The ground-state spin of Fe₈ as a sulfide-bridged trigonal prism with both ends capped

Sites 1, 5, 6, 7 are Fe³⁺ (s = 5/2); sites 2, 3, 4, 8 are Fe²⁺ (s = 2). H = Σ J Sᵢ·Sⱼ over 15 bonds (model values, cm⁻¹):
J = 300 on 5–6, 5–7, 6–7
J = 200 on 1–2, 1–3, 1–4, 5–8, 6–8, 7–8
J = 100 on 2–3, 2–4, 2–5, 3–4, 3–6, 4–7
Without diagonalizing, which total spin from 0 to 18 has the least energy E(S)? M is the total Sᶻ.

Bounds are rounded outwards (lower ones down, upper ones up). Differences and the percentage come from the printed bounds.

Lieb–Mattis fails on the loop 1–2–3–1, with its 3 antiferromagnetic bonds. A best collinear state turns 3, 4, 5, 8 down and frustrates 1–2, 3–4, 5–8, 6–7, for an energy −14325 + 2×4275 = −5775 and |M| = 1.

S(A) sums the spins on the sites A, and a ⊗ b → c gives the sizes of two spins and of their sum. In a coupled state Sᵢ acts as gᵢS(A) (projection theorem), with g = 1 at first. Joining A to B adds the energy K times the product S(A)·S(B), where K = Σ J gᵢgⱼ over the bonds between them:
  Align S(3,7) to 9/2: g = 4/9 for s = 2 and 5/9 for s = 5/2.
  Align S(4,6) to 9/2: g = 4/9 for s = 2 and 5/9 for s = 5/2.
  S(3,7) with S(4,6), 9/2 ⊗ 9/2 → 2: product (6 − 24.75 − 24.75)/2 = −21.75, K = 100×(4/9)×(4/9) + 2×100×(4/9)×(5/9) + 300×(5/9)×(5/9) = 13100/81, energy −94975/27; g scales by 1/2 and 1/2.
  S₂ with S(3,4,6,7), 2 ⊗ 2 → 4: product (20 − 6 − 6)/2 = 4, K = 2×100×(2/9) = 400/9, energy 1600/9; g scales by 1/2 and 1/2.
  S₁ with S(2,3,4,6,7), 5/2 ⊗ 4 → 3/2: product (3.75 − 8.75 − 20)/2 = −12.5, K = 200×(1/2) + 2×200×(1/9) = 1300/9, energy −16250/9; g scales by (8.75 − 12.5)/3.75 = −1 and 2.
  S(1,2,3,4,6,7) with S₈, 3/2 ⊗ 2 → 7/2: product (15.75 − 3.75 − 6)/2 = 3, K = 2×200×(5/18) = 1000/9, energy 1000/3; g scales by (3.75 + 3)/15.75 = 3/7 and 4/7.
  S(1,2,3,4,6,7,8) with S₅, 7/2 ⊗ 5/2 → 1: product (2 − 15.75 − 8.75)/2 = −11.25, K = 100×(3/7) + 2×300×(5/42) + 200×(4/7) = 1600/7, energy −18000/7.
So min E ≤ −94975/27 + 1600/9 − 16250/9 + 1000/3 − 18000/7 < −7383.4, with S = 1. A matrix-product state certifies E(1) ≤ −7773.1. Any sector with a lower bound above that is out.

Split H − 750M into solvable pieces, whose minima add up to a lower bound. M′ is a piece's own M:
  100 S₂·S₅ − 250M′ is least at 2 ⊗ 5/2 → 3/2: 100×(−5.5) − 250×(3/2) = −925; likewise S₃·S₆ and S₄·S₇
  50 S(1,2,3)² − 250M′ is least at spin 3/2: 50×3.75 − 250×(3/2) = −187.5; likewise S(1,2,4)² and S(1,3,4)²
  50 S(5,6,7)² is least at spin 1/2: 50×0.75 = 37.5
  100 S(5,6,7,8)² − 500M′ is least at spin 3/2: 100×3.75 − 500×(3/2) = −375
Bonds in several pieces get their full J: 2×100 = 200 on 1–2; 200 + 100 = 300 on 5–6 (and bonds equivalent by symmetry). The pieces' fields total 3×250 = 750 on 1, 2, 3, 4; 500 + 250 = 750 on 5, 6, 7; 500 on 8. The field missing on single spins costs at most 250×2 = 500. Subtract the squares' s(s+1) terms, 7650. The sum is −3×925 − 3×187.5 + 37.5 − 375 − 500 − 7650 = −11825, so at M = S, E(S) ≥ −11825 + 750S. That reaches −7773.1 at S ≈ 5.40, and excludes S ≥ 6.

A moment bound minimizes ⟨H⟩ requiring only ⟨O†O⟩ ≥ 0 for spin polynomials O of a given degree (at degree 3, scalars and vectors on connected sites), and that S² acts as S(S+1) in the moments used. Optimality adds two facts about a sector's lowest state: ⟨[H, Sᵢ·Sⱼ×Sₖ]⟩ = 0, and ⟨[O, [H, O]]⟩ ≥ 0 for O = Σ c Sᵢ·Sⱼ. Certified bounds on E(S) (costs are for S = 1), with a dash where one wasn't run:
S | multiplets | degree 1 (9 moments, <0.1 s) ≥ | degree 2 (100, 0.1 s) ≥ | + optimality (100, 0.2 s) ≥ | + degree 3 (556, 1 s) ≥ | trial ≤
0 | 1650 | −8606.2 | −7812.5 | −7803.2 | −7707.5 | −7668.0
1 | 4735 | −8824.9 | −7927.4 | −7904.7 | −7807.2 | −7773.1
2 | 7221 | −8823.9 | −7904.2 | −7876.4 | −7780.1 | −7739.4
3 | 8844 | −8679.9 | −7735.8 | – | – | –
4 | 9500 | −8381.7 | −7413.5 | – | – | –
5 | 9250 | −7908.6 | −6906.2 | – | – | –
The spins not listed are already excluded.

Degree 1 removes none; degree 2 removes S = 3, 4 and 5; optimality removes none; degree 3 removes S = 0. E(1) is enclosed to 34.1 cm⁻¹ (0.44% of 7773.1). The bounds don't decide between S = 1 and 2. The trial energy for S = 2 is 33.7 cm⁻¹ above that for 1, and E(2) is enclosed to 40.7.

Uncertified mean ⟨Sᶻᵢ⟩ at M = S = 1 in the last relaxation (trial state in brackets): −1.10 (−1.11) on {1}, 0.58 (0.58) on {2,3,4}, −0.32 (−0.31) on {5,6,7}, 1.30 (1.31) on {8}. Over all sites they add up to M, apart from rounding.